Building Bazley's bound for ¹A₁g, ³T₁u and ¹T₁u in H₈⁶⁺ (cube, R = 3 bohr)

Two electrons move in the continuum around fixed nuclei: H(1), H(2), H(3) and H(4) go round the base of a cube of edge R, and H(5), H(6), H(7) and H(8) lie above them in that order, where R = 3. In atomic units Ĥ = h₁ + h₂ + 1/r₁₂, with h = −∇²/2 − 1/r_H(1) − 1/r_H(2) − 1/r_H(3) − 1/r_H(4) − 1/r_H(5) − 1/r_H(6) − 1/r_H(7) − 1/r_H(8). Energies omit the nuclear repulsion, 12·1/3 + 12·1/4.243 + 4·1/5.196 ≈ 7.598. The point group is Oh, with H(1) at (1.50, −1.50, 1.50) and the others placed by symmetry. In each of the sectors ¹A₁g (totally symmetric), ³T₁u (transforming like z) and ¹T₁u, the levels are E₀ ≤ E₁ ≤ …, with each multiplet counted once. Which configurations carry the lower bound on E₀?

Bounds are rounded outwards (lower ones down, upper ones up). Gaps and percentages come from the printed numbers.

The states of h below −1.47 are counted by the eigenvalues above 1 of its Birman–Schwinger kernel. Expanding that in 1120 Sturmians, with a bound on the rest, shows that eigenvalue number 21 is at most 0.996, so there are only 20: 2×a₁g + 3×t₁u + t₂g + a₂u + eg + t₂u. Gaussian orbitals |i⟩ approximate those, and a₁g + t₁u more allow for correlation. Bounds on their residuals prove h ≥ Σ eᵢ|i⟩⟨i| − 1.47(1 − P), where P projects on all 24. These are the main ones used below, with their radius about the centre of charge and their e:

orbital | √⟨r²⟩ | e
1a₁g | 2.18 | −2.7838
1t₁u | 2.56 | −2.4898
1t₂g | 2.82 | −2.2314
2a₁g | 2.8 | −1.9579
1eg | 3.0 | −1.8666
2t₁u | 3.2 | −1.6176
3t₁u | 3.9 | −1.5381

Without repulsion a configuration has its bare energy, the sum of its e. A state with an electron outside P is only known to lie above −2.7838 − 1.47 = −4.2538, a ceiling on every bound from these orbitals. Bazley's projection restores part of the repulsion: by Cauchy–Schwarz, 1/r₁₂ is at least the operator that is (Q r₁₂ Q)⁻¹ on a set Q of configurations and 0 elsewhere, so that replacement lowers every level. A bound is set either by an eigenvalue of the matrix inside Q or by something left outside. Q starts from the lowest configuration. Each later step adds the lowest one outside if that holds the bound down, and otherwise the one that gains most at that step. The first few give a certificate: with their bare energies D on a diagonal and a rounded matrix M ≥ Q r₁₂ Q, completing squares in D + M⁻¹ − x leaves as many negative ones as there are eigenvalues below x. That is done with the exact M⁻¹ and shown rounded, without terms under 0.0005, and rounding M and x can leave it a little below the table's row for the same configurations. The conclusions use each table's last row, and not these short certificates.

¹A₁g has 3·4/2 (a₁g⊗a₁g) + 4·5/2 (t₁u⊗t₁u) + 1·2/2 (t₂g⊗t₂g) + 1·2/2 (a₂u⊗a₂u) + 1·2/2 (eg⊗eg) + 1·2/2 (t₂u⊗t₂u) = 20 configurations. From above, 32 correlated Gaussians give −5.1838, which leaves 0.3838 to recover from bare (1a₁g)².

added to Q | its bare energy | bound set by | E₀ ≥ | recovered
(1a₁g)² | −2.7838 − 2.7838 = −5.5676 | Q's matrix | −5.2180 | 91.1%
(1t₁u)² | −2.4898 − 2.4898 = −4.9796 | Q's matrix | −5.2058 | 94.3%
1a₁g 2a₁g | −2.7838 − 1.9579 = −4.7417 | Q's matrix | −5.1955 | 97.0%
1t₁u 2t₁u | −2.4898 − 1.6176 = −4.1074 | Q's matrix | −5.1939 | 97.4%
(2a₁g)² | −1.9579 − 1.9579 = −3.9158 | Q's matrix | −5.1926 | 97.7%
(1t₂g)² | −2.2314 − 2.2314 = −4.4628 | Q's matrix | −5.1918 | 97.9%
1t₁u 3t₁u | −2.4898 − 1.5381 = −4.0279 | Q's matrix | −5.1914 | 98.0%
all 20 |  | Q's matrix | −5.1895 | 98.5%

For the first three, with x = −5.198:

rows of M | rows of M⁻¹, to four decimals | diagonal of D + M⁻¹ − x
2.87  −0.86  −0.71 | 0.3936  0.0917  0.0715 | 0.0240
−0.86  3.23  0.59 | 0.0917  0.3419  −0.0434 | 0.5603
−0.71  0.59  3.15 | 0.0715  −0.0434  0.3417 | 0.7980

The quadratic form is about 0.798(v₃ + 0.090v₁ − 0.054v₂)² + 0.558(v₂ + 0.171v₁)² + 0.0012v₁². Outside Q nothing is below (1t₂g)² at −4.4628, so E₀ ≥ −5.198, against the table's −5.1955.

³T₁u has 3·4 (a₁g⊗t₁u) + 4·1 (t₁u⊗t₂g) + 4·1 (t₁u⊗eg) + 1·1 (t₂g⊗a₂u) + 1·1 (t₂g⊗t₂u) + 1·1 (eg⊗t₂u) = 23 configurations. From above, 64 correlated Gaussians give −4.9795, which leaves 0.2941 to recover from bare 1a₁g 1t₁u.

added to Q | its bare energy | bound set by | E₀ ≥ | recovered
1a₁g 1t₁u | −2.7838 − 2.4898 = −5.2736 | Q's matrix | −4.9988 | 93.4%
1t₁u 2a₁g | −2.4898 − 1.9579 = −4.4477 | Q's matrix | −4.9923 | 95.6%
1t₁u 1t₂g | −2.4898 − 2.2314 = −4.7212 | Q's matrix | −4.9892 | 96.7%
1a₁g 3t₁u | −2.7838 − 1.5381 = −4.3219 | Q's matrix | −4.9874 | 97.3%
1t₁u 1eg | −2.4898 − 1.8666 = −4.3564 | Q's matrix | −4.9860 | 97.8%
1a₁g 2t₁u | −2.7838 − 1.6176 = −4.4014 | Q's matrix | −4.9852 | 98.1%
1t₂g 2t₁u | −2.2314 − 1.6176 = −3.8490 | Q's matrix | −4.9846 | 98.3%
all 23 |  | Q's matrix | −4.9832 | 98.7%

For the first three, with x = −4.991:

rows of M | rows of M⁻¹, to four decimals | diagonal of D + M⁻¹ − x
3.65  −0.68  −0.59 | 0.2898  0.0510  0.0391 | 0.0072
−0.68  3.66  0.27 | 0.0510  0.2835  −0.0116 | 0.8268
−0.59  0.27  4.02 | 0.0391  −0.0116  0.2553 | 0.5251

The quadratic form is about 0.827(v₂ + 0.062v₁ − 0.014v₃)² + 0.525(v₃ + 0.076v₁)² + 0.0010v₁². Outside Q nothing is below 1a₁g 2t₁u at −4.4014, so E₀ ≥ −4.991, against the table's −4.9892.

¹T₁u has 3·4 (a₁g⊗t₁u) + 4·1 (t₁u⊗t₂g) + 4·1 (t₁u⊗eg) + 1·1 (t₂g⊗a₂u) + 1·1 (t₂g⊗t₂u) + 1·1 (eg⊗t₂u) = 23 configurations. From above, 64 correlated Gaussians give −4.8585, which leaves 0.4151 to recover from bare 1a₁g 1t₁u.

added to Q | its bare energy | bound set by | E₀ ≥ | recovered
1a₁g 1t₁u | −2.7838 − 2.4898 = −5.2736 | Q's matrix | −4.8958 | 91.0%
1t₁u 1t₂g | −2.4898 − 2.2314 = −4.7212 | Q's matrix | −4.8857 | 93.4%
1a₁g 3t₁u | −2.7838 − 1.5381 = −4.3219 | Q's matrix | −4.8819 | 94.4%
1t₁u 1eg | −2.4898 − 1.8666 = −4.3564 | Q's matrix | −4.8786 | 95.2%
1a₁g 2t₁u | −2.7838 − 1.6176 = −4.4014 | Q's matrix | −4.8750 | 96.0%
1t₁u 2a₁g | −2.4898 − 1.9579 = −4.4477 | Q's matrix | −4.8739 | 96.3%
1eg 2t₁u | −1.8666 − 1.6176 = −3.4842 | Q's matrix | −4.8732 | 96.5%
all 23 |  | Q's matrix | −4.8702 | 97.2%

For the first three, with x = −4.885:

rows of M | rows of M⁻¹, to four decimals | diagonal of D + M⁻¹ − x
2.66  −0.79  −0.39 | 0.4144  0.1101  0.0394 | 0.0258
−0.79  2.98  −0.02 | 0.1101  0.3648  0.0121 | 0.5286
−0.39  −0.02  4.16 | 0.0394  0.0121  0.2441 | 0.8072

The quadratic form is about 0.807(v₃ + 0.049v₁ + 0.015v₂)² + 0.528(v₂ + 0.207v₁)² + 0.0012v₁². Outside Q nothing is below 1t₁u 2a₁g at −4.4477, so E₀ ≥ −4.885, against the table's −4.8819.

Taking out of the full Q every configuration with an orbital of one symmetry lowers the bounds by:

orbitals | ¹A₁g | ³T₁u | ¹T₁u
a₁g | 0.3781 (to bare (1a₁g)²) | 0.2904 (to bare 1a₁g 1t₁u) | 0.4034 (to bare 1a₁g 1t₁u)
t₁u | 0.0145 | 0.2904 (to bare 1a₁g 1t₁u) | 0.4034 (to bare 1a₁g 1t₁u)
t₂g | 0.0010 | 0.0042 | 0.0100
eg | 0.0004 | 0.0018 | 0.0049
a₂u | 0.0001 | 0.0001 | 0.0006
t₂u | 0.0001 | 0.0001 | 0.0004

The full bounds took 48 s. In the vector that attains each (uncertified), the slack comes from the projected repulsion and from replacing h by e. Those two parts reach from the unrounded bound up to that vector's own true energy, and so need not add up to the gap to the Gaussians' upper bound. That gap is also given relative to the ionization energy (the ion's ground energy, from a separate trial function, less this level's upper bound: −2.784 + 5.183 = 2.399 for ¹A₁g, −2.784 + 4.979 = 2.195 for ³T₁u, −2.784 + 4.858 = 2.074 for ¹T₁u).

sector | leading weights | true − projected repulsion | ⟨h₁ + h₂⟩ − bare | gap
¹A₁g | (1a₁g)² 0.948, (1t₁u)² 0.037, 1a₁g 2a₁g 0.012 | 0.3513 − 0.3440 = 0.0073 | 0.0007 | 0.0057 (0.24%)
³T₁u | 1a₁g 1t₁u 0.986, 1t₁u 1t₂g 0.0071, 1t₁u 2a₁g 0.0044 | 0.2839 − 0.2805 = 0.0034 | 0.0010 | 0.0037 (0.17%)
¹T₁u | 1a₁g 1t₁u 0.944, 1t₁u 1t₂g 0.044, 1a₁g 2t₁u 0.0037 | 0.3854 − 0.3684 = 0.0170 | 0.0010 | 0.0117 (0.56%)